A one-dimensional cluster A₂B with contact forces

The real line holds two bosons A of mass 9 and one particle B of mass 2. H = Σpᵢ²/2mᵢ + Σgᵢⱼδ(xᵢ − xⱼ) over three pairs (ħ = 1), where g(AA) = −4 and g(AB) = −1. Is A₂B stable, and where is the bottom E of its spectrum?

Decimal bounds, including those on the margin of stability, are rounded outwards (lower ones down, upper ones up). Percentages come from the printed bounds.

A pair of reduced mass μ has the cusp exp(−κ|x|), with κ = −μg: κ(AA) = 4 × 9/2 = 18 and κ(AB) = 1 × 18/11 = 18/11. So A₂ is bound at −½ × 18 × 4 = −36 and AB is bound at −½ × 18/11 × 1 = −9/11.

Hall–Post: the internal kinetic energy is the sum of the pairs' relative ones with weights (mᵢ + mⱼ)/20, and each weight divides that pair's energy. That gives E ≥ −36/(9/10) − 2 × (9/11)/(11/20) = −5200/121 ≥ −42.9753.

Barta: E is at least the least Hψ/ψ of any positive ψ. The product ψ of the three cusps cancels every δ, and decays in each gap at the rate a = Σκ of the pairs spanning it. With vᵢ = −∂ᵢ ln ψ/mᵢ, the two orderings up to reflection have
ordering | a | v | Hψ/ψ = −Σ½mv² | probability
AAB | 216/11, 36/11 | −24/11, 20/11, 18/11 | −2592/121 − 1800/121 − 324/121 = −4716/121 | 12/13
ABA | 216/11, 216/11 | −24/11, 0, 24/11 | −2592/121 − 2592/121 = −5184/121 | 1/13
The least value, in ABA, proves E ≥ −5184/121 ≥ −42.8430. The probabilities go as 1/Πa, halved for ABA with no separate mirror image, and averaging gives E ≤ −432/11 ≤ −39.2727.

The v need not be a gradient. Squaring ∂ᵢ + mᵢvᵢ proves E ≥ −max Σ½mv² whenever the separation speeds of two neighbours, before and after their exchange, add up to at least −2g: 8 for AA and 2 for AB. The optimum rounds to this, with v reversed and negated in mirror images.
ordering | v | Σ½mv²
AAB | −2.19, 1.81, 1.72 | 39.2833
ABA | −2.09, 0, 2.09 | 39.3129
In AAB, for instance, AA has 2 × 4 = 8 and AB has −0.09 + 2.09 = 2 with ABA. Hence E ≥ −39.3129.

For an upper bound, let the rate in a gap depend freely on the two groups that it separates: a = 19.6 for A–AB and 3.4 for B–A₂.
ordering | probability | v | Σ½mv² | contacts Σga
AAB | 0.9202 | −98/45, 1.8, 1.7 | 38.81 | −78.4 − 3.4 = −81.8
ABA | 0.0798 | −98/45, 0, 98/45 | 42.68 | −19.6 − 19.6 = −39.2
The unrounded entries give E ≤ −39.2787, and sums of 3, 8 and 24 such functions, with identical particles told apart and then symmetrized, give −39.2800, −39.2808 and −39.2810 (0.31 s).

Against E ≤ −39.2810, relative gaps are 9.4% for Hall–Post, 9.1% for Barta and 0.012% for the unrounded v, whose bound is −39.2858 (4 ms). Uncertified, the optimum's multipliers (and the trial state) give probability 0.916 (0.919) to AAB and 0.084 (0.081) to ABA, while ⟨δ⟩ is 18.07 (18.07) for AA and 3.15 (3.15) for AB.

Thresholds are −36 for B + A₂ and −9/11 for A + AB. So A₂B is stable, by at least 3.2810 and at most 3.2858, against B + A₂.